A sum of squares for the Ising model in a tilted field on an infinite comb

Each site has a spin ½ with Pauli matrices X, Y, Z, and a string is a product of these. H is the sum of h over all shifts of the site numbers by multiples of 2. Enclose the ground-state energy per cell, e₀, for
  (a) h = 2Z₁Z₂ + 2Z₁Z₃ − X₁ − X₂ − Z₁ − Z₂
  (b) h = −2Z₁Z₂ − 2Z₁Z₃ − X₁ − X₂ − Z₁ − Z₂

Bounds are rounded outwards (lower ones down, upper ones up). Unless stated otherwise, percentages come from the rounded numbers as printed.

(a) Giving each term its own lowest eigenvalue, e₀ ≥ −8. The aim is to write the energy as a constant plus squares A†A, whose means cannot be negative. H is unchanged by shifts. Average the ground state over them, and write ≃ between operators that then have equal means. In A†A, two strings with real coefficients leave a cross term only if they commute, and a relative factor i reverses that. Take
  A₁ = 6X₃ − 2X₄ − Z₄ + iY₃ − iY₁Z₃ − 5iY₃Z₅
    A₁†A₁ = 68 − 24X₃X₄ − 12X₃Z₄ − 12Z₃ − 12Y₁Y₃ + 60Z₃Z₅ − 10Z₅ ≃ 68 − 24X₁X₂ − 12X₁Z₂ − 22Z₁ − 12Y₁Y₃ + 60Z₁Z₃
  A₂ = 5 + 5Z₁Z₃ − X₃ − iY₁Z₃
    A₂†A₂ = 52 + 50Z₁Z₃ − 10X₃ − 10X₁ + 2Y₁Y₃ ≃ 52 + 50Z₁Z₃ − 20X₁ + 2Y₁Y₃
  A₃ = 7 + 6Z₁Z₂ − X₁ − 3X₂ − 2Z₁ − Z₂ − iY₂
    A₃†A₃ = 101 + 88Z₁Z₂ − 14X₁ − 40X₂ − 40Z₁ − 44Z₂ + 6X₁X₂ + 2X₁Z₂
Let W = A₁†A₁ + 6A₂†A₂ + 4A₃†A₃, and compare it with the energy term by term:
operator | coefficient in W | in 180h
Z₁Z₂ | 4·88 = 352 | 360
Z₁Z₃ | 60 + 6·50 = 360 | 360
X₁ | 6·(−20) + 4·(−14) = −176 | −180
X₂ | 4·(−40) = −160 | −180
Z₁ | −22 + 4·(−40) = −182 | −180
Z₂ | 4·(−44) = −176 | −180
X₁X₂ | −24 + 4·6 = 0 | 0
X₁Z₂ | −12 + 4·2 = −4 | 0
Y₁Y₃ | −12 + 6·2 = 0 | 0
1 | 68 + 6·52 + 4·101 = 784 | 0
So 180h ≃ W − 784 + 8Z₁Z₂ − 4X₁ − 20X₂ + 2Z₁ − 4Z₂ + 4X₁Z₂. As ⟨W⟩ ≥ 0 and no string's mean exceeds 1 in size, e₀ ≥ (−784 − 8 − 4 − 20 − 2 − 4 − 4)/180 = −413/90 ≥ −4.5889.

For an upper bound, take these blocks side by side (unnormalized, with Z = 1 on ↑), repeated every four sites:
  |↑↑↑⟩ + 7|↑↓↑⟩ + |↑↓↓⟩ + |↓↓↑⟩ on sites 3, 5 and 6, with ⟨X₃⟩ = ⟨X₅⟩ = ⟨X₆⟩ = 7/26, ⟨Z₃⟩ = ⟨Z₆⟩ = 25/26, ⟨Z₅⟩ = −25/26, ⟨Z₃Z₅⟩ = ⟨Z₅Z₆⟩ = −12/13
  |↑⟩ + 2|↓⟩ on site 4, with ⟨X₄⟩ = 4/5, ⟨Z₄⟩ = −3/5
A term's mean is the product of its parts' means in the blocks. The terms of h and of its shift by 2 give e₀ ≤ [2·(−12/13) + 2·(−25/26)·(25/26) − 7/26 − 7/26 + 25/26 − 25/26 + 2·(25/26)·(−3/5) + 2·(−12/13) − 7/26 − 4/5 − 25/26 + 3/5]/2 ≤ −4.3322.

Hence −4.5889 ≤ e₀ ≤ −4.3322, a gap of 5.9% of the trial energy's depth below the spectrum's mean (at 0). A ring of 12 sites gives −4.382 (uncertified). Of the unrounded lower bound's slack in that ring, in shares rounded to add up, the squares in turn hold 17%, 2%, 16%, and the leftover terms 65%.

(b) Term by term, e₀ ≥ −8. Average as before. Take
  A₁ = 9Z₁Z₂ − 5Z₂ − 2iY₁Z₂ − 4Z₂Z₃
    A₁†A₁ = 126 − 90Z₁ − 36X₁ − 72Z₁Z₃ + 40Z₃ ≃ 126 − 50Z₁ − 36X₁ − 72Z₁Z₃
  A₂ = 3 − 2Z₁Z₂ − X₂ − Z₂
    A₂² = 15 − 12Z₁Z₂ − 6X₂ − 6Z₂ + 4Z₁
Let W = A₁†A₁ + 6A₂²:
operator | in W | in 36h
Z₁Z₂ | 6·(−12) = −72 | −72
Z₁Z₃ | −72 | −72
X₁ | −36 | −36
X₂ | 6·(−6) = −36 | −36
Z₁ | −50 + 6·4 = −26 | −36
Z₂ | 6·(−6) = −36 | −36
1 | 126 + 6·15 = 216 | 0
So 36h ≃ W − 216 − 10Z₁. Thus e₀ ≥ (−216 − 10)/36 = −113/18 ≥ −6.2778.

For an upper bound, start from the state with Z₁ = Z₂ = 1, repeated every two sites. With c = cos θ and s = sin θ, U = exp(iθG/2) has U†PU = cP + i·sPG if P anticommutes with G. Apply U, with all its repeats, in turn for
  G = Y₂, c₁ = 24/25, s₁ = −7/25
  G = Y₁, c₂ = 40/41, s₂ = −9/41
Only products of the fixed strings have nonzero means in the starting state, so ⟨Z₁Z₂⟩ = c₁c₂ = 192/205, ⟨Z₁Z₃⟩ = c₂² = 1600/1681, ⟨X₁⟩ = −s₂ = 9/41, ⟨X₂⟩ = −s₁ = 7/25, ⟨Z₁⟩ = c₂ = 40/41, ⟨Z₂⟩ = c₁ = 24/25. This gives ⟨h⟩ = −2·(192/205) − 2·(1600/1681) − 9/41 − 7/25 − 40/41 − 24/25 ≤ −6.2119.

Hence −6.2778 ≤ e₀ ≤ −6.2119, a gap of 1.1% of the trial energy's depth below the spectrum's mean (at 0). A ring of 12 sites gives −6.235. The squares hold 54%, 39%, and the leftover terms 7%.